Relaxation rate of a birth–death process with cooperatively repressed production

A count n = 0, 1, 2, … rises by one at rate b(n) = n + 10/(n² + 16) (division + cooperatively repressed production) and falls by one at rate d(n) = 2n (decay). Bound the generator's gap Δ, with no cut-off on n.

Bounds are rounded outwards (lower ones down, upper ones up), and the constant B in Hardy's inequality is rounded up. Percentages come from the printed bounds.

For any observable f, the differences f(n+1) − f(n) decay under a tridiagonal matrix whose row n is −d(n), a(n) = b(n) + d(n+1), −b(n+1). Constants drop out, so its lowest level is Δ. A positive trial vector with successive ratios v(n) gives Chen's Barta-type bound Δ ≥ inf κ(n), κ = a(n) − d(n)/v(n−1) − b(n+1)v(n).
With v = 1, κ = (n⁴ + 2n³ + 33n² + 52n + 282)/[(n² + 2n + 17)(n² + 16)], and runs 1.04, 37/34, 1.1, 1.0875, 1.07, 1.05, …. Its infimum is the limit n → ∞, so Δ ≥ 1.

From π(n+1)/π(n) = b(n)/d(n+1), the equilibrium π runs 0.655, 0.205, 0.081, 0.034, 0.014, 0.0062, 0.0027, …, with median 0. Hardy's inequality gives Δ ≥ 1/(4B), where B is the largest product of a tail's probability and the resistance Σ1/(πb) between it and the median. From the unrounded π, the largest is 0.3452 × 2.444 for n ≥ 1. So Δ ≥ 1/(4 × 0.844) ≥ 0.296.

To force κ ≥ x, take p(n) = b(n+1)v(n) from the pivots p(n) = a(n) − x − b(n)d(n)/p(n−1):
n | b | d | a | p at x = 1.06, rounded down | at 1.07, up
0 | 0.625 | 0 | 2.625 | 1.565 | 1.555
1 | 27/17 | 2 | 95/17 | 2.498 | 2.476
2 | 2.5 | 4 | 8.5 | 3.436 | 3.392
3 | 3.4 | 6 | 11.4 | 4.402 | 4.316
4 | 4.3125 | 8 | 14.3125 | 5.415 | 5.249
5 | 215/41 | 10 | 707/41 | 6.499 | 6.184
6 | 161/26 | 12 | 525/26 | 7.698 | 7.107
7 | 93/13 | 14 | 301/13 | 9.083 | 7.992
8 | 8.125 | 16 | 26.125 | 10.75 | 8.789
9 | 883/97 | 18 | 2823/97 | 12.8 | 9.39
10 | 585/58 | 20 | 1861/58 | – | 9.534
11 | 1517/137 | 22 | 4805/137 | – | 8.452
12 | 12.0625 | 24 | 38.0625 | – | 2.741
13 | 483/37 | 26 | 1519/37 | – | −83.84
As p(9) ≥ (5/4)b(10), continue with v = 5/4. Then κ(10 + j) − 1.06 ≥ (15j⁵ + 749j⁴ + 15393j³ + 161597j² + 865128j + 1883148)/[100(j² + 20j + 116)(j² + 22j + 137)] ≥ 0, so Δ ≥ 1.06. The pivot −83.84 shows that a finite block has a level at or below 1.07, so Δ ≤ 1.07.

The same two tests, with x optimized:
pivots kept | tail v | Δ ≥ | Δ ≤ | width over the best upper bound | seconds
3 | 51/50 | 1.053 | 1.46 | 38% | 0.1
6 | 51/50 | 1.0659 | 1.144 | 7.3% | 0.1
9 | 51/50 | 1.06785 | 1.084 | 1.5% | 0.1
13 | 51/50 | 1.06829 | 1.0699 | 0.15% | 0.1
16 | 51/50 | 1.06834 | 1.06860 | 0.024% | 0.1
19 | 51/50 | 1.06834 | 1.06839 | 0.0047% | 0.1
22 | 51/50 | 1.06834 | 1.06836 | 0.0019% | 0.09

So 1.06834 ≤ Δ ≤ 1.06836, a width of 0.0019% of the upper bound. Hardy reaches 28% of that bound, and v = 1 reaches 94%. The test function n has ⟨b⟩/Var n ≈ 1.18/1.11, about 1.00 times that bound (uncertified).